Bounds on the spin states of a square of two-orbital ions with eight electrons

The cluster has eight orbitals and eight electrons, with model parameters in eV:
- ions A, B, C and D: orbitals a and b at ε = 0, with a raised by 1; U = 1.5, J = 0.3
Each atom has Σ εᵢnᵢ + U Σ nᵢ↑nᵢ↓, plus Kanamori's (U − 5J/2)nᵢnⱼ − 2J Sᵢ·Sⱼ + J(c†ᵢ↑c†ᵢ↓cⱼ↓cⱼ↑ + h.c.) for each pair of its orbitals. The hopping −t Σσ (c†ᵢσ cⱼσ + h.c.) has t = 0.4 for A(a)–B(a), B(a)–C(a), C(a)–D(a) and A(a)–D(a); t = 0.2 for A(b)–B(b), B(b)–C(b), C(b)–D(b) and A(b)–D(b).

E(S) is this finite model's lowest energy with total spin S, measured from 5.82 eV, the rounded minimum without hopping. Which spin is lowest, and how much of the Hilbert space does a proof need?

Bounds are rounded outwards (lower ones down, upper ones up). Unless stated otherwise, differences and percentages come from the printed numbers.

Write n(s) for an atom with n electrons and spin s. The atomic multiplets used below are
- A, B, C and D: 1(1/2) at 0 and 1; 2(0) at 1.456 and 2.2; 2(1) at 1.6; 3(1/2) at 4 and 5

Sort the states of spin S into classes by the multiplet on each atom, merging classes that differ by a symmetry of the bond pattern. If a state's parts have lengths xₖ, then ⟨H⟩ ≥ Σ fₖxₖ² − 2Σ τₖₗxₖxₗ, where fₖ is class k's atomic energy and τₖₗ, for l < k, is the norm of the hopping between two classes. So this comparison matrix's lowest eigenvalue bounds E(S) from below. H also conserves the parity of the electron count in each of {A(a), B(a), C(a), D(a)} and {A(b), B(b), C(b), D(b)}, so each parity sector can have its own matrix, and E(S) is at least the least of their bounds. Numerically a lowest state lies in (even, even) for S = 0 and 1. There the matrix has 133 classes for S = 0 and 120 classes for S = 1, of which the table lists the main ones.

class | A B C D | f | τ to earlier rows, S = 0 | τ to earlier rows, S = 1 | x² at the bound, S = 0 | true weight
1 | 2(1) 2(0) 2(1) 2(0) | 0.292 | – | – | 0.045 | 0.171
2 | 2(1) 2(1) 2(0) 2(0) | 0.292 | – | – | 0.079 | 0.211
3 | 2(1) 2(1) 2(1) 2(1) | 0.58 | – | – | 0.133 | 0.0004
4 | 2(1) 2(0) 2(0) 2(0) | 1.6 + 1.456 + 2.2 + 1.456 − 5.82 = 0.892 | no such state | – | – | –
5 | 2(1) 2(0) 2(0) 2(0) | 1.6 + 2.2 + 1.456 + 1.456 − 5.82 = 0.892 | no such state | – | – | –
6 | 2(1) 2(1) 2(1) 2(0) | 1.18 | – | – | 0.062 | <10⁻⁵
7 | 3(1/2) 2(0) 2(1) 1(1/2) | 1.236 | 0.396 to 1, 0.560 to 2 | 0.396 to 1, 0.560 to 2, 0.280 to 4, 0.396 to 5 | 0.058 | 0.149
8 | 3(1/2) 2(1) 1(1/2) 2(0) | 1.236 | 0.592 to 7 | 0.792 to 7 | 0.037 | 0.080
9 | 3(1/2) 2(1) 2(0) 1(1/2) | 1.236 | 0.792 to 1, 0.280 to 2, 0.296 to 8 | 0.792 to 1, 0.280 to 2, 0.560 to 4, 0.198 to 5, 0.396 to 8 | 0.057 | 0.169
10 | 3(1/2) 2(0) 2(0) 1(1/2) | 2.092 | 0.693 to 2, 0.485 to 8 | 0.566 to 2, 0.566 to 5, 0.485 to 8 | 0.020 | 0.045
11 | 3(1/2) 1(1/2) 3(1/2) 1(1/2) | 2.18 | 0.343 to 7, 0.685 to 9 | 0.343 to 7, 0.685 to 9 | 0.013 | 0.025
12 | 3(1/2) 2(1) 2(1) 1(1/2) | 4 + 1.6 + 1.6 + 1 − 5.82 = 2.38 | 0.115 to 2, 0.632 to 3, 0.400 to 6, 0.0711 to 8 | 0.115 to 2, 0.600 to 3, 0.400 to 6, 0.0711 to 8 | 0.052 | 0.0004
13 | 3(1/2) 2(1) 1(1/2) 2(1) | 2.38 | 0.0411 to 7 | 0.0459 to 7 | 0.022 | <10⁻⁵
14 | 3(1/2) 2(1) 2(1) 1(1/2) | 5 + 1.6 + 1.6 − 5.82 = 2.38 | 0.0575 to 2, 1.26 to 3, 0.800 to 6, 0.0356 to 8, 0.980 to 13 | 0.0575 to 2, 1.20 to 3, 0.800 to 6, 0.0356 to 8, 0.934 to 13 | 0.134 | 0.0003
the rest | … | … | … | … | 0.288 | 0.149

With their entries unrounded, the whole matrices' lowest eigenvalues are at least −1.088 and −1.232. Next, keep all states below a cut in f. Alone they give an upper bound. Keeping their coupling to the rest, whose own block is replaced by floors from its comparison matrix, gives a lower bound. For S = 0 the cuts keep 18, 431 and 1437 of 1764 states. The last row is a verified diagonalization, and the others took 48 s in all.

method | E(0) | E(1)
classes by charge alone | ≥ −2.243 | ≥ −2.003
classes by multiplet | ≥ −1.249 | ≥ −1.444
classes by multiplet and parity | ≥ −1.249 | ≥ −1.444
cut at 1 eV | [−1.249, 0.004] | [−1.444, 0.148]
cut at 3 eV | [−0.973, −0.780] | [−0.781, −0.583]
cut at 6 eV | [−0.872, −0.871] | [−0.639, −0.638]
all states | [−0.8719, −0.8718] | [−0.6385, −0.6384]

For S = 0 the multiplet bound in the sector shown misses the last row's upper end by 0.2162 eV, or 25% of |E(0)|, which measures the gain from hopping. Making the true state's couplings between classes all negative accounts for 8% of the unrounded slack; that part is interference around loops of classes. The ground state is a singlet, as the same diagonalization puts the spins not shown at or above −0.43 eV, and the triplet is 233.3 to 233.5 meV higher. Given its upper bound, the rows down to the cut at 3 eV already exclude the other spin shown. Comparing the bounds by multiplet and parity with each other would wrongly favour S = 1.

With every hopping scaled, the bound by multiplet and parity and a Lanczos vector give these brackets.

factor | E(0) | E(1) | width/|E(0)|
0.25 | [0.00173, 0.00175] | [0.09983, 0.10006] | –
0.5 | [−0.0473, −0.0385] | [−0.103, −0.039] | 23%
1.5 | [−2.805, −1.911] | [−3.121, −1.523] | 47%
2 | [−4.504, −3.020] | [−4.873, −2.586] | 49%